A one-dimensional mixture of three Bose gases with contact repulsion

Spinless particles fill an infinite line, with ħ = 1, total density 1 and pair potentials λc δ(x − x′). We bound the ground-state energy per particle, E, at λ = 0.02, 0.1, 0.5 and 10.

Species | Density | Mass | c with A | c with B | c with C
A (boson) | 0.4 | 1 | 5 | 2 | 3
B (boson) | 0.5 | 1 | 2 | 3 | 2
C (boson) | 0.1 | 1 | 3 | 2 | 4

Bounds on E and e(γ) are rounded outwards (lower ones down, upper ones up). Gaps come from the printed numbers.

A Lieb–Liniger gas of density n, inverse mass μ and coupling g has the energy density μn³e(γ)/2, with γ = g/(μn). Here e rises from γ at weak coupling to π²/3, and is enclosed from its integral equation, at the unrounded γ. The lowest state of any symmetry is bosonic, so this is a lower bound for any set of species that share μ and g. Split H into such pieces, where the μ's of those that hold a species add to at most its 1/mass, and the g's of those that hold a pair to at most its λc. The pieces' energies add to a lower bound.

λ | Piece | n | μ | g | γ | e(γ) ≥ | Energy
0.02 | ABC | 1 | 0.58 | 0.04 | 0.0690 | 0.061587 | 0.017860
0.02 | AC | 0.5 | 0.17 | 0.02 | 0.235 | 0.19042 | 0.002023
0.02 | A | 0.4 | 0.25 | 0.04 | 0.400 | 0.30291 | 0.002423
0.02 | B | 0.5 | 0.42 | 0.02 | 0.0952 | 0.083352 | 0.002188
0.02 | C | 0.1 | 0.25 | 0.02 | 0.800 | 0.53712 | 0.000067
So E ≥ 0.02456.
0.1 | ABC | 1 | 0.61 | 0.2 | 0.328 | 0.2551 | 0.07781
0.1 | AC | 0.5 | 0.16 | 0.1 | 1.25 | 0.7557 | 0.00756
0.1 | A | 0.4 | 0.23 | 0.2 | 2.17 | 1.109 | 0.00816
0.1 | B | 0.5 | 0.39 | 0.1 | 0.513 | 0.3738 | 0.00911
0.1 | C | 0.1 | 0.23 | 0.1 | 4.35 | 1.653 | 0.00019
So E ≥ 0.1028.
0.5 | ABC | 1 | 0.71 | 1 | 1.41 | 0.8243 | 0.2926
0.5 | AC | 0.5 | 0.16 | 0.5 | 6.25 | 1.951 | 0.0195
0.5 | A | 0.4 | 0.13 | 1 | 19.2 | 2.705 | 0.0113
0.5 | B | 0.5 | 0.29 | 0.5 | 3.45 | 1.463 | 0.0265
0.5 | C | 0.1 | 0.13 | 0.5 | 38.5 | 2.973 | 0.0002
So E ≥ 0.350.
10 | ABC | 1 | 1 | 20 | 20.0 | 2.724 | 1.3620
So E ≥ 1.362. Unused coupling: AA 30, AC 10, BB 10, CC 20.

From above, a group of species shares one Lieb–Liniger wavefunction, with μ averaged over its particles and g over its pairs. Groups that overlap are independent, and add the mean field λc n n′ for each two of their species.

λ | Group | n | μ | g | γ | e(γ) ≤ | Energy
0.02 | AC | 0.5 | 1 | 0.0864 | 0.173 | 0.1443 | 0.009019
0.02 | B | 0.5 | 1 | 0.06 | 0.120 | 0.1033 | 0.006456
Mean field adds 0.010000, so E ≤ 0.02548.
0.1 | ABC | 1 | 1 | 0.283 | 0.283 | 0.2243 | 0.11215
So E ≤ 0.1122.
0.5 | ABC | 1 | 1 | 1.415 | 1.42 | 0.8273 | 0.4137
So E ≤ 0.414.
10 | ABC | 1 | 1 | 28.3 | 28.3 | 2.873 | 1.4365
So E ≤ 1.437.

Method | λ = 0.02 | λ = 0.1 | λ = 0.5 | λ = 10
E ≥, pieces of one species (0.03 s per λ) | 0.01315 | 0.0515 | 0.148 | 0.296
E ≥, pieces of up to two species (0.08 s) | 0.02351 | 0.0973 | 0.317 | 1.012
E ≥, pieces of up to three species (0.06 s) | 0.02456 | 0.1028 | 0.350 | 1.362
E ≤, all independent | 0.02556 | 0.1136 | 0.459 | 6.497
E ≤, one group | 0.02555 | 0.1122 | 0.414 | 1.437
E ≤, all apart | 0.03400 | 0.1454 | 0.505 | 1.481
E ≤, best grouping | 0.02548 | 0.1122 | 0.414 | 1.437
best gap/upper bound | 3.6% | 8.4% | 15% | 5.2%